Cutting a C₂₄H₁₈ hydrocarbon with four hexagons into fragments: lower bounds in the Hubbard model

The molecule is C₂₄H₁₈, with the SMILES C(=Cc1ccc2ccccc2c1-c1ccccc1)c1ccccc1. Its 24 carbons, numbered in that order, have one π orbital each, and the 27 bonds are 1–2–…–18, 19–20–21–22–23–24, 1–19, 3–12, 6–11, 13–18 and 19–24. The Hamiltonian is H = −Σ tᵢⱼhᵢⱼ + U Σ nᵢ↑nᵢ↓, where hᵢⱼ = Σσ (c†ᵢσ cⱼσ + h.c.) hops along a bond. The hopping tᵢⱼ is 1.1 on 1–2, 0.9 on 1–19, 2–3 and 12–13, and 1 on the other bonds, with U = 6.

We bound E₀, the lowest energy of this finite lattice model with 24 π electrons, using interacting pieces of at most six atoms.

Bounds are rounded outwards (lower ones down, upper ones up, after a tiny safety margin that can shift even round values). Gaps and percentages come from the printed numbers.

From above, the best determinant found, which breaks spin symmetry with |n↑ − n↓| up to 0.89, gives −8.579 and a matrix-product state of bond dimension 300 gives E₀ ≤ −11.138, with a hopping energy of −20.7. For a lower bound, put xᵢ = nᵢ − 1 and qᵢ = xᵢ²/2. Since Σxᵢ = 0, the on-site terms equal 6Σqᵢ. If H is cut into pieces, E₀ is at least the sum of their lowest eigenvalues, each taken over all electron numbers N and spins S (Anderson's bound).

Start with the bonds. Each term is shared equally among those of the 27 pieces that contain it. Like pieces share a row.

piece | how many | N, S | energy ≥
−1.1h₁₂ + 3(q₁ + q₂) | 1 | 2, 0 | −1.1628
−0.9h₁,₁₉ + 3q₁ + 2q₁₉ | 2 | 2, 0 | −0.9415
−h₃₄ + 2q₃ + 3q₄ | 8 | 2, 0 | −1.1085
−h₃,₁₂ + 2(q₃ + q₁₂) | 3 | 2, 0 | −1.2361
−h₄₅ + 3(q₄ + q₅) | 12 | 2, 0 | −1.0001
−0.9h₁₂,₁₃ + 2(q₁₂ + q₁₃) | 1 | 2, 0 | −1.0592

So E₀ ≥ −1.1628 − 2×0.9415 − 8×1.1085 − 3×1.2361 − 12×1.0001 − 1.0592 = −28.6825. The pieces' ground states disagree: ⟨q₃⟩ is 0.107 in {2, 3} but 0.138 in {3, 12} (the symmetry-averaged trial state has 0.074). Moving a little of a term to the piece where it contributes the higher energy raises the sum.

The next table tunes the shares, then adds a free-electron piece that spans the whole graph (its minimum is −Σ|one-electron levels|), and then lets overlapping pieces trade terms Sᵢ·Sⱼ, xᵢxⱼ and longer hops that cancel in the sum. A linking piece is a bond that those rings miss, with its neighbours if that makes at most six.

pieces | how many | atoms in each | equal | tuned | free piece | trades | gap/hopping energy | seconds
bonds | 27 | 2 | −28.69 | −28.57 | −24.34 | −24.34 | 64% | 3.0
stars (an atom and its neighbours) | 24 | 3–4 | −16.78 | −13.98 | −13.98 | −13.84 | 13% | 5.6
connected triples | 36 | 3 | −18.24 | −15.73 | −15.73 | −15.70 | 22% | 7.7
hexagons with linking pieces | 8 | 4–6 | −13.96 | −12.67 | −12.67 | −12.52 | 6.7% | 37
connected sets of four | 55 | 4 | −17.73 | −13.29 | −13.29 | −12.93 | 8.7% | 69
bonds with all their neighbours | 27 | 4–6 | −16.17 | −12.89 | −12.89 | −12.57 | 6.9% | 59

For the hexagons with linking pieces, the three steps remove 46%, 0% and 5% of the equal shares' gap.

Here is a whole certificate on the hexagons with linking pieces, with the shares from the column “tuned” rounded. One piece is left with no terms. A piece's slack is its mean in the trial state less its bound.

piece | copies | N, S | energy ≥ | slack
−0.6(h₁₂ + h₃₄) − 0.9h₂₃ − 0.5h₃,₁₂ + 0.7q₁ + 5.5q₂ + 6q₃ + 1.1q₄ − 0.1q₁₂ | 1 | 5, 1/2 | −1.227 | 0.196
−0.5(h₁₂ + h₁₉,₂₀ + h₁₉,₂₄) − 0.9h₁,₁₉ + 5.3q₁ + 0.5(q₂ + q₂₀ + q₂₄) + 6.2q₁₉ | 1 | 5, 1/2 | −1.037 | 0.171
−0.4(h₃₄ + h₆,₁₁) − (h₄₅ + h₅₆) − 0.1h₁₁,₁₂ + 0.1q₃ + 4.9q₄ + 6q₅ + 3q₆ + q₁₁ − 0.1q₁₂ | 1 | 6, 0 | −1.488 | 0.251
−0.5h₃,₁₂ − 0.9(h₁₁,₁₂ + h₁₂,₁₃) − 0.4(h₁₃,₁₄ + h₁₃,₁₈) − 0.1q₃ + 1.8q₁₁ + 6.2q₁₂ + 5.3q₁₃ + 0.4(q₁₄ + q₁₈) | 1 | 5, 1/2 or 7, 1/2 | −1.435 | 0.405
−(h₆₇ + h₇₈ + h₈₉ + h₉,₁₀ + h₁₀,₁₁) − 0.6h₆,₁₁ + 3q₆ + 6(q₇ + q₈ + q₉ + q₁₀) + 3.2q₁₁ | 1 | 6, 0 | −2.773 | 0.404
−0.6(h₁₃,₁₄ + h₁₃,₁₈) − (h₁₄,₁₅ + h₁₅,₁₆ + h₁₆,₁₇ + h₁₇,₁₈) + 0.7q₁₃ + 5.6(q₁₄ + q₁₈) + 6(q₁₅ + q₁₆ + q₁₇) | 1 | 6, 0 | −2.402 | 0.060
−0.5(h₁₉,₂₀ + h₁₉,₂₄) − (h₂₀,₂₁ + h₂₁,₂₂ + h₂₂,₂₃ + h₂₃,₂₄) − 0.2q₁₉ + 5.5(q₂₀ + q₂₄) + 6(q₂₁ + q₂₂ + q₂₃) | 1 | 6, 0 | −2.317 | 0.053

So E₀ ≥ −1.227 − 1.037 − 1.488 − 1.435 − 2.773 − 2.402 − 2.317 = −12.679. The slacks add up to 1.540, which is this certificate's gap up to rounding, and 26% of that lies in the piece on {3, 11, 12, 13, 14, 18}. The best entry in the table of all the cuts gives −12.52 ≤ E₀ ≤ −11.138.